Exactly solvable pieces for the spin-1 Heisenberg model on the pendant-spin hexaboride net, J = (1, 1/4, 2/3)

Spins 1 sit on the infinite hexaboride net with one extra site hanging from every site. Its 3D cell has twelve sites (A1 to A6, B1 to B6), and A5(1,0,0) is A5 shifted by (1,0,0) cells. Each cell's 21 bonds form three symmetry classes:
class 1, J₁ = 1: A1–A2, A1–A3, A1–A4, A1–A6, A2–A3, A2–A4, A2–A5, A3–A5, A3–A6, A4–A5, A4–A6, A5–A6 (making octahedra)
class 2, J₂ = 1/4: A1–A5(1,0,0), A2–A6(0,−1,0), A3–A4(0,0,−1) (making dimers)
class 3, J₃ = 2/3: A1–B1, A2–B2, A3–B6, A4–B5, A5–B4, A6–B3 (to the pendant sites, making dimers)
H = Σ J Sᵢ·Sⱼ counts each bond once, with ħ = 1. Bound the ground-state energy per site, e.

Decimal bounds are rounded outwards (lower ones down, upper ones up). Gaps and percentages come from the printed numbers.

Let cₖ be the mean of ⟨S·S⟩ over class k. The classes have 1, 1/4 and 1/2 bonds per site, so e = c₁ + (1/16)c₂ + (1/3)c₃. An operator inequality on a small piece, averaged over its symmetry copies, constrains c₁, c₂ and c₃ in any state. Minimizing e under such constraints gives a lower bound. A piece's sites are numbered as listed, and a sum of spins shares its letter with its quantum number.

Single bonds allow −2 ≤ c₁, c₂, c₃ ≤ 1, so e ≥ −67/24, with the optimum c = (−2, −2, −2).

Stars.
(a) On the four-arm star {A1, A2, A3, A4, B1}, K = S₂+S₃+S₄+S₅ and T = S₁+K give S₁·K = (1/2)T(T+1) − (1/2)K(K+1) − 1, with minimum −5 at (K, T) = (4, 3) (next −4 at (3, 2), then −3 at (2, 1)). Its bonds 1–2, 1–3, 1–4 (class 1) and 1–5 (class 3) give 3c₁ + c₃ ≥ −5, which the last optimum's −8 violates.
(b) The four-arm star {A1, A2, A3, B1, A5(1,0,0)} has the levels of (a). Its bonds 1–2, 1–3 (class 1), 1–5 (class 2) and 1–4 (class 3) give 2c₁ + c₂ + c₃ ≥ −5, which the last optimum's −8 violates.
(c) On the five-arm star {A1, A2, A3, A4, A6, B1}, K = S₂+…+S₆ and T = S₁+K give S₁·K = (1/2)T(T+1) − (1/2)K(K+1) − 1, with minimum −6 at (K, T) = (5, 4) (next −5 at (4, 3), then −4 at (3, 2)). Its bonds 1–2, 1–3, 1–4, 1–5 (class 1) and 1–6 (class 3) give 4c₁ + c₃ ≥ −6, which the last optimum's −10 violates.
By (a), (b) and (c), e = (5/24)(3c₁ + c₃) + (1/16)(2c₁ + c₂ + c₃) + (1/16)(4c₁ + c₃) ≥ −25/24 − 5/16 − 3/8 = −83/48, now at c = (−1, −1, −2).

Simplices gain nothing, as c = (−1, −1, −2) still satisfies the one inequality kept for these pieces: 3c₁ ≥ −3, from equal weights on the triangle {A1, A2, A4}.

Complete multipartite pieces gain nothing, as c = (−1, −1, −2) still satisfies the one inequality kept for these pieces: 8c₁ ≥ −10, from equal weights on the complete bipartite graph of 2 + 4 sites {A1, A5, A2, A3, A4, A6}.

Pieces with weighted inner bonds.
(d) On the 6-site piece {A1, B1, A2, A6, A3, A4}, K = S₃+S₄, L = S₅+S₆, M = K+L, N = S₂+M and T = S₁+N give 3S₁·N + K·L = (3/2)T(T+1) − (3/2)N(N+1) + (1/2)M(M+1) − (1/2)L(L+1) − (1/2)K(K+1) − 3, with minimum −15 at (K, L, M, N, T) = (2, 2, 2, 3, 2) and (2, 2, 3, 4, 3) (next −14 at (2, 2, 1, 2, 1) and (2, 2, 4, 5, 4)). Its bonds 1–3, 1–4, 1–5, 1–6, 3–5, 3–6, 4–5, 4–6 (class 1) and 1–2 (class 3), counted with their weights, give 16c₁ + 3c₃ ≥ −15, which the last optimum's −22 violates.
The new optimum also rests on a piece of an earlier kind.
(e) On the two-arm star {A1, B1, A5(1,0,0)}, K = S₂+S₃ and T = S₁+K give S₁·K = (1/2)T(T+1) − (1/2)K(K+1) − 1, with minimum −3 at (K, T) = (2, 1) (next −2 at (1, 0), then −1 at (1, 1) and (2, 2)). Its bonds 1–3 (class 2) and 1–2 (class 3) give c₂ + c₃ ≥ −3, which the last optimum's −3 just meets.
By c₃ ≥ −2, (e) and (d), e = (1/12)c₃ + (1/16)(c₂ + c₃) + (1/16)(16c₁ + 3c₃) ≥ −1/6 − 3/16 − 15/16 = −31/24, now at c = (−9/16, −1, −2).

Trial states give upper bounds.
Point the spins in a plane, with A1 at 0°, A2 at 120°, A3 at 240°, A4 at 240°, A5 at 0°, A6 at 120°, B1 at 180°, B2 at 300°, B3 at 300°, B4 at 180°, B5 at 60°, B6 at 60°, and turn them by 180°, 180° and 180° per cell along the three axes. Then c₁ = cos 120°, c₂ = cos 180° and c₃ = cos 180°, so e ≤ −43/48 < −0.8958.
Put A3, A4, A6, B1, B2 and B4 down and A1, A2, A5, B3, B5 and B6 up, reversing with each step along the first or third axis. Then 8 of 12, 3 of 3 and 6 of 6 bonds are antiparallel, so c = (−1/3, −1, −1) and e ≤ −35/48 < −0.7291.
On each antiparallel bond of class 1 or 3, with i up and j down, now apply exp(−2iθ SˣᵢSʸⱼ), and write s = sin θ, u = cos θ. These gates commute, and a partner of spin S shortens a site's mean spin by u^(2S). Summing 2S over a site's partners gives m = 8 (A1, A3, A4, A5), 6 (A2, A6) and 2 (B1, B2, B3, B4, B5, B6). With g = uᵐ⁻¹, a gated bond's ⟨S·S⟩ is multiplied by gᵢgⱼ + s(gᵢ + gⱼ), and any other's by u^(2S) for each partner that its ends don't share:
  c₁ = (1/3)u⁶ − (1/3)u¹² − (1/3)u¹⁴ − (1/3)su⁵ − su⁷
  c₂ = −(1/3)u¹² − (2/3)u¹⁶
  c₃ = −(1/3)u⁶ − (2/3)u⁸ − su − (1/3)su⁵ − (2/3)su⁷
At s = 0.18, c ≈ (−0.4519, −0.7858, −1.2256) and e ≤ −0.9095.
Or isolate the octahedron {A1, A5, A2, A6, A3, A4}, repeated in every cell, and leave the other six spins unpolarized. Rotation-averaged ground states make all other bonds vanish. On {A1, A5, A2, A6, A3, A4}, K = S₁+S₂, L = S₃+S₄, M = S₅+S₆ and T = K+L+M give K·L + K·M + L·M = (1/2)T(T+1) − (1/2)M(M+1) − (1/2)L(L+1) − (1/2)K(K+1), with minimum −9 at (K, L, M, T) = (2, 2, 2, 0). So e ≤ (−9)/12 = −3/4 = −0.75.

Each row keeps the pieces above it, except in the last column. Gaps run from the exact fractions above to the −0.9095 of the gated state, relative to its magnitude.
pieces added | inequalities kept for these pieces (the strongest for each left side) | e ≥ | gap | e ≥ from these and single bonds
single bonds | 6 | −2.7917 | 207% | −2.7917
stars | 13 | −1.7292 | 90% | −1.7292
simplices | 1 | −1.7292 | 90% | −1.7917
complete multipartite pieces | 1 | −1.7292 | 90% | −2.0417
pieces with weighted inner bonds | 48 | −1.2917 | 42% | −1.2917
The last column also rests on:
  16c₁ + 3c₂ + 3c₃ ≥ −18, from weights 3 (1–2, 1–3, 1–4, 1–5, 1–6, 1–7) and 1 (4–6, 4–7, 5–6, 5–7) on the 7-site piece {A1, B1, A5(1,0,0), A2, A6, A3, A4}
  for simplices, e = (1/16)c₂ + (1/3)c₃ + (1/3)(3c₁) ≥ −1/8 − 2/3 − 1 = −43/24
  for complete multipartite pieces, e = (1/16)c₂ + (1/3)c₃ + (1/8)(8c₁) ≥ −1/8 − 2/3 − 5/4 = −49/24
  for pieces with weighted inner bonds, e = (7/48)c₃ + (1/24)(16c₁ + 3c₃) + (1/48)(16c₁ + 3c₂ + 3c₃) ≥ −7/24 − 5/8 − 3/8 = −31/24
Of the inequalities kept in all rows together, 55 aren't printed above, as no bound in the table needs them.

So −1.2917 ≤ e ≤ −0.9095. The gated state leaves slack 0.7744 in c₃ ≥ −2, 0.9886 in (e) and 4.0928 in (d). Multiplied by 1/12, 1/16 and 1/16, that is 17%, 16% and 67% of the gap of 0.3822. With e ≤ −0.9095, single bonds and the lettered inequalities force −1.125 ≤ c₁ ≤ −0.180.

Varying J₃ alone also uses:
  12c₁ ≥ −9, from weights 2 (1–2, 1–3, 1–4, 1–5) and 1 (2–4, 2–5, 3–4, 3–5) on the square pyramid {A1, A2, A6, A3, A4}
  12c₁ + 2c₂ ≥ −11, from weights 2 (1–2, 1–3, 1–4, 1–5, 1–6) and 1 (3–5, 3–6, 4–5, 4–6) on the 6-site piece {A1, A5(1,0,0), A2, A6, A3, A4}
  16c₁ + 3c₂ + 3c₃ ≥ −18, as above
The bound is then a broken line:
J₃ | optimal c | e ≥
0 to 3/8 | (−3/4, −1, −1) | −13/16 − (1/2)J₃
3/8 to 2 | (−9/16, −1, −2) | −5/8 − J₃